An electron around a charged core in a ring with a magnetic field: local-energy bounds

In effective atomic units, H = ½(−i∇ + A)² − 1/r acts in the 2D continuum region 1 < r < 4, with ψ = 0 on both walls. The vector potential A_φ = 0.125r describes a uniform field B = 0.25. States go as e^(imφ). Bound E, the lowest level with m = 0, from both sides. Levels are counted within that sector.

Bounds, including intermediate ones, are rounded outwards (lower ones down, upper ones up). Gaps and shortfalls come from the printed numbers.

Here ½(m/r + A_φ)² = 0.0078125r². Since −1/r + 0.0078125r² ≥ −0.994, and the lowest level without it is at least 0.5247, E ≥ −0.4693. The term 0.0078125r² is at least 0.0078. Removing the walls at r = 1 and 4 lowers every level, to the Coulomb level n = 1/2, so E ≥ −1²/(2·0.5²) + 0.0078 ≥ −1.993.

Put r = 1 + 3x and write the radial function as f(x). On 0 < x < 1,
  Hf = [−(64 + 192x)f″ − 192f′ − (1143 − 81x − 243x² − 243x³)f]/(1152 + 3456x).
The boundary conditions are f(0) = 0 and f(1) = 0. If f > 0 inside, E lies between the extremes of the local energy e = Hf/f (Barta). For e to stay finite, f needs f″(0) = −3f′(0) and f″(1) = −(3/4)f′(1).

For f = a₀ + a₁x + a₂x² + a₃x³ + a₄x⁴ that means a₀ = 0, 3a₁ + 2a₂ = 0, a₀ + a₁ + a₂ + a₃ + a₄ = 0 and 3a₁ + 14a₂ + 33a₃ + 60a₄ = 0, so f = 18x − 27x² + 8x³ + x⁴ = x(1 − x)(18 − 9x − x²). Then e = (−970 + 4939x + 1596x² + 702x³ − 810x⁴ − 81x⁵)/(6912 + 17280x − 10752x² − 1152x³), which is least at x = 0 and greatest at x = 1, so −0.141 ≤ E ≤ 0.4375.

Degree 5 allows:
  f = x(1 − x)(22 − 11x − 9x² + 6x³) = 22x − 33x² + 2x³ + 15x⁴ − 6x⁵,
  f′ = 22 − 66x + 6x² + 60x³ − 30x⁴,
  f″ = −66 + 12x + 180x² − 120x³,
  (1152 + 3456x)·Hf = −570x + 24525x² − 38013x³ + 9144x⁴ + 540x⁵ + 3645x⁶ + 2187x⁷ − 1458x⁸,
  e = (−190 + 7985x − 4686x² − 1638x³ − 1458x⁴ − 243x⁵ + 486x⁶)/(8448 + 21120x − 16128x² − 8064x³ + 6912x⁴).
Expand both polynomials in x^j(1 − x)^(6 − j):
j | numerator | denominator | ratio
0 | −190 | 8448 | −0.022
1 | 6845 | 71808 | 0.095
2 | 32389 | 216192 | 0.150
3 | 55668 | 307584 | 0.181
4 | 42512 | 223872 | 0.190
5 | 11968 | 81408 | 0.147
6 | 256 | 12288 | 0.021
The denominators are positive, so f has no other zero and e is a weighted mean of the ratios. Rows 0 and 4, rounded outwards, prove −0.023 ≤ E ≤ 0.190.

Degree 7 does better:
  f = x(1 − x)(46 − 23x − 39x² + 56x³ − 31x⁴ + 7x⁵) = 46x − 69x² − 16x³ + 95x⁴ − 87x⁵ + 38x⁶ − 7x⁷,
  f′ = 46 − 138x − 48x² + 380x³ − 435x⁴ + 228x⁵ − 49x⁶,
  f″ = −138 − 96x + 1140x² − 1740x³ + 1140x⁴ − 294x⁵,
  (1152 + 3456x)·Hf = 6558x + 37281x² − 156603x³ + 229170x⁴ − 157359x⁵ + 34572x⁶ + 13023x⁷ − 12474x⁸ + 7533x⁹ − 1701x¹⁰,
  e = (2186 + 14613x − 37588x² + 38802x³ − 13651x⁴ − 2127x⁵ + 2214x⁶ − 1944x⁷ + 567x⁸)/(17664 + 44160x − 41472x² − 23424x³ + 52608x⁴ − 33024x⁵ + 8064x⁶).
Expand both polynomials in x^j(1 − x)^(8 − j):
j | numerator | denominator | ratio
0 | 2186 | 17664 | 0.1238
1 | 32101 | 185472 | 0.1731
2 | 125911 | 762240 | 0.1652
3 | 242563 | 1644288 | 0.1475
4 | 281014 | 2095488 | 0.1341
5 | 213400 | 1648512 | 0.1295
6 | 106208 | 790272 | 0.1344
7 | 29760 | 211968 | 0.1404
8 | 3072 | 24576 | 0.1250
Rows 0 and 1, rounded outwards, prove 0.1237 ≤ E ≤ 0.1731. Subdivision sharpens that to 0.1237 ≤ E ≤ 0.1576, with e least at x = 0.

The next level in the sector is Δ ≈ 1.63 higher. Polynomials fitted to flatten e about a numerical solution's energy, checked exactly, give:
degree | lower | upper | gap/Δ | seconds
6 | 0.104 | 0.166 | 0.038 | 0.01
8 | 0.1390 | 0.1480 | 0.0055 | 0.01
10 | 0.1431 | 0.1444 | 8.0e-4 | 0.01
12 | 0.14370 | 0.14385 | 9.2e-5 | 0.02
15 | 0.1437696 | 0.1437759 | 3.9e-6 | 0.03
18 | 0.14377265 | 0.14377292 | 1.7e-7 | 0.03

At E ≈ 0.1438 the eigenfunction's series begins x − 1.5x² − 0.408x³ + 2.93x⁴ − 5.94x⁵, and f/46 begins x − 1.5x² − 0.348x³ + 2.07x⁴ − 1.89x⁵. The printed f of degree 7 has ⟨r⟩ ≈ 2.407, against 2.412 for the eigenfunction (both uncertified). Its bounds are 0.021 Δ apart, while its mean energy is only 2.2e-5 Δ above E (from unrounded values). The comparison bounds fall short of the best upper bound by 0.38 Δ (potential's minimum) and 1.3 Δ (free atom).

The sector's lowest level of H + g/r is concave in g, with slope ⟨1/r⟩. Local-energy bounds put it above 0.18750 at g = 0.1, above 0.09991 at g = −0.1 and below 0.14378 at g = 0. The two chords give 0.4372 ≤ ⟨1/r⟩ ≤ 0.4387.